Charge transfer with three strictly correlated electrons on 9 sites of a simple cubic lattice

A finite lattice model has three electrons, at most one per site. The sites are A (2,1,0), B (1,0,1), C (0,1,1), D (1,1,1), E (6,0,0), F (7,0,0), G (7,1,0), H (8,1,0), J (7,2,0). The softened Coulomb pair energy 120/(r + 1) is rounded to w = 60, 50, 44, 40, 37, 23, 20, 20, 19, 17, 17, 17, 16, 15, 15, 13 at squared distances r² = 1, 2, 3, 4, 5, 17, 25, 26, 27, 36, 37, 38, 41, 50, 51, 65. For 0 ≤ x ≤ 0.95 the mean occupations are ρ = A 0.9, B 0.95 − x, C 0.4, D 0.55, E 0.05, F 0.05, G 0.05, H x, J 0.05. A plan is a mixture of configurations (lists of occupied sites) with these means, and V(x) is the least mean repulsion of any plan.

The pair energies are
   B  C  D  E  F  G  H  J
A 44 37 50 23 20 20 17 20
B    50 60 20 17 17 15 16
C       60 17 15 15 13 15
D          19 17 17 15 17
E             60 50 37 37
F                60 50 40
G                   60 60
H                      50

Lower bounds. For a potential u on the sites, let c be the least of repulsion minus summed u over the 84 configurations. Averaging over a plan gives V(x) ≥ c + Σ u_i ρ_i(x), a line of slope u_H − u_B. Each u below is optimal at the stated x, and a configuration that attains c is in brackets.
1. At x = 0, u = (65, 72, 55, 78, 10, 5, 5, 0, 4) has c = 131 − 192 = −61 (ABC) and Σuρ = 193 − 72x, so V ≥ 132 − 72x.
2. At x = 0.95, u = (20, 9, 0, 15, 9, 17, 30, 25, 20) has c = 81 − 59 = 22 (ABG) and Σuρ = 38.6 + 16x, so V ≥ 60.6 + 16x.
3. Lines 1 and 2 cross at x ≈ 0.81, where u = (23, 30, 21, 36, 10, 5, 5, 0, 4) has c = 81 − 58 = 23 (ABF) and Σuρ = 78.6 − 30x, so V ≥ 101.6 − 30x.
4. Lines 1 and 3 cross at x ≈ 0.72, where u = (57, 64, 55, 70, 10, 5, 5, 0, 4) has c = 131 − 176 = −45 (ABC) and Σuρ = 173.8 − 64x, so V ≥ 128.8 − 64x.
5. Lines 2 and 3 cross at x ≈ 0.89, where u = (15, 22, 13, 28, 4, 5, 5, 0, 2) has c = 81 − 42 = 39 (ABF) and Σuρ = 55.8 − 22x, so V ≥ 94.8 − 22x.

Upper bounds. At both ends, and wherever the highest line changes, a plan attains it:
x = 0: 0.4 ABC + 0.4 ABD + 0.05 ABJ + 0.05 ADF + 0.05 BDE + 0.05 BDG costs 0.4·131 + 0.4·154 + 0.05·80 + 0.05·87 + 0.05·99 + 0.05·94 = 132.
Lines 1 and 4, x = 3.2/8 = 0.4: 0.4 ABC + 0.4 ADH + 0.05 ABJ + 0.05 ADF + 0.05 BDE + 0.05 BDG costs 0.4·131 + 0.4·82 + 0.05·80 + 0.05·87 + 0.05·99 + 0.05·94 = 103.2.
Lines 4 and 3, x = 27.2/34 = 0.8: 0.45 ADH + 0.35 ACH + 0.05 ABJ + 0.05 ACF + 0.05 BDE + 0.05 BDG costs 0.45·82 + 0.35·67 + 0.05·80 + 0.05·72 + 0.05·99 + 0.05·94 = 77.6.
Lines 3 and 5, x = 6.8/8 = 0.85: 0.45 ADH + 0.35 ACH + 0.05 ABH + 0.05 ACF + 0.05 BDG + 0.05 DEJ costs 0.45·82 + 0.35·67 + 0.05·76 + 0.05·72 + 0.05·94 + 0.05·73 = 76.1.
Lines 5 and 2, x = 34.2/38 = 0.9: 0.45 ADH + 0.35 ACH + 0.05 ABH + 0.05 ACG + 0.05 DEH + 0.05 DFJ costs 0.45·82 + 0.35·67 + 0.05·76 + 0.05·72 + 0.05·71 + 0.05·74 = 75.
x = 0.95: 0.45 ADH + 0.4 ACH + 0.05 AGH + 0.05 DEH + 0.05 DFJ costs 0.45·82 + 0.4·67 + 0.05·97 + 0.05·71 + 0.05·74 = 75.8.
Mixing neighbouring plans attains it in between, so V is exact throughout. Its greatest sag below its end-to-end chord is 7.07, and relative to that the largest gap was 52% with 2 lines, 37% with 3 and 4.7% with 4.

At a kink two potentials are optimal, so their difference stops a combination of counts n from fluctuating:
x | slope | in every optimal plan
0.4 | −72 → −64 | n(ABD) = 2
0.8 | −64 → −30 | n(ABCD) = 2
0.85 | −30 → −22 | 4n(FGH) + 3n(J) + n(E) = 4, and also n(EFGH) = 1
0.9 | −22 → 16 | 38n(GH) + 31n(J) + 25n(F) + 18n(AE) = 56, and also n(BCD) = 1
For any bias b between −22 and 16, V(x) − bx is least at x = 0.9.